A particle in a convex hexagon

The vertices are A(0, 0), B(7, 0), C(10, 1), D(5, 4), E(2, 3) and F(0, 2). Bound the lowest eigenvalue λ of the continuum −∇² with hard walls.

Bounds are rounded outwards (lower ones down, upper ones up), and mean energies are rounded up. Gaps and errors come from the printed bounds.

Each side has a linear function d that vanishes on it, and a point's distance from it is d/|∇d|.

side | function | length | value at (4, 2) | length/distance
AB | d₁ = y | 7 | 2 | 7/2
BC | d₂ = 3y + 7 − x | √10 | 9 | 10/9
CD | d₃ = 35 − 3x − 5y | √34 | 13 | 34/13
DE | d₄ = x + 7 − 3y | √10 | 5 | 2
EF | d₅ = x + 4 − 2y | √5 | 4 | 5/4
FA | d₆ = x | 2 | 4 | 1/2

The area is S = 26.5, the perimeter P = 23.392, and the last column adds up to Q = 10.976. As 14d₁ + d₃ + 3d₄ = 56, the inradius is R ≤ 56/(14 + √34 + 3√10) ≤ 1.911. With j = 2.4048255… the first zero of J₀, the classical inequalities for convex regions give:

name | inequality | bound
Hersch | λ ≥ (π/2R)² | 0.6756
Makai | λ ≥ (πP/4S)² | 0.4806
Faber–Krahn | λ ≥ πj²/S | 0.6856
Pólya–Szegő | λ ≤ j²Q/2S | 1.198
Pólya | λ ≤ (πP/2S)² | 1.923

Next, |∇ψ|² = (7/88)(∂xψ + 3∂yψ)² + (2/33)(3∂xψ − 2∂yψ)² + (1/24)(3∂xψ + ∂yψ)². The longest chords in these directions are (4/3)×(1, 3) (between D and (11/3, 0)), (14/9)×(3, −2) (between D and (29/3, 8/9)) and (5/2)×(3, 1) (between A and (15/2, 5/2)). On a chord t×v, the squared derivative along v costs at least π²/t², so λ ≥ π²(63/1408 + 27/1078 + 1/150) ≥ 0.7546.

Barta's bound is the infimum of −∇²φ/φ for a positive φ. With φ = d₁ d₃^0.7 d₄^0.5 d₅^0.1 d₆^0.7 that ratio is

7.14/d₃² + 2.5/d₄² + 0.45/d₅² + 0.21/d₆² + 7/(d₁d₃) + 3/(d₁d₄) + 0.4/(d₁d₅) − 8.4/(d₃d₄) − 0.98/(d₃d₅) + 2.94/(d₃d₆) − 0.7/(d₄d₅) − 0.7/(d₄d₆) − 0.14/(d₅d₆).

Exact Bernstein coefficients on 22 triangles show it to be at least 0.628. At (4.2, 2), where d = (2, 8.8, 12.4, 5.2, 4.2, 4.2), it is 0.6300. This bound is below Faber–Krahn's.

Crouzeix–Raviart elements prove λ₂ ≥ 1.65, so Temple's bound is mean − variance/(1.65 − mean). The trial states are d₁d₂d₃d₄d₅d₆ times a polynomial. The mean energy and variance below belong to the polynomial that is best for Temple, and Rayleigh's upper bound has its own.

degree | terms | mean | variance | Temple | Rayleigh | gap/Rayleigh | time
0 | 1 | 1.291 | 1.43 | no bound | 1.291 | – | 9 ms
1 | 3 | 1.153 | 0.784 | no bound | 1.144 | – | 10 ms
2 | 6 | 1.083 | 0.641 | no bound | 1.056 | – | 10 ms
4 | 15 | 1.086 | 0.447 | 0.293 | 1.025 | 71% | 20 ms
6 | 28 | 1.089 | 0.3425 | 0.478 | 1.016 | 53% | 40 ms
8 | 45 | 1.089 | 0.264 | 0.618 | 1.0126 | 39% | 60 ms

Lehmann–Goerisch with 781 quintic finite-element functions gives 1.009547 ≤ λ ≤ 1.009549. Measured from the latter, Temple's error at degree 8 is about 130 times Rayleigh's. At E, with 171.9°, ψ grows as r^1.05, but these polynomials as r².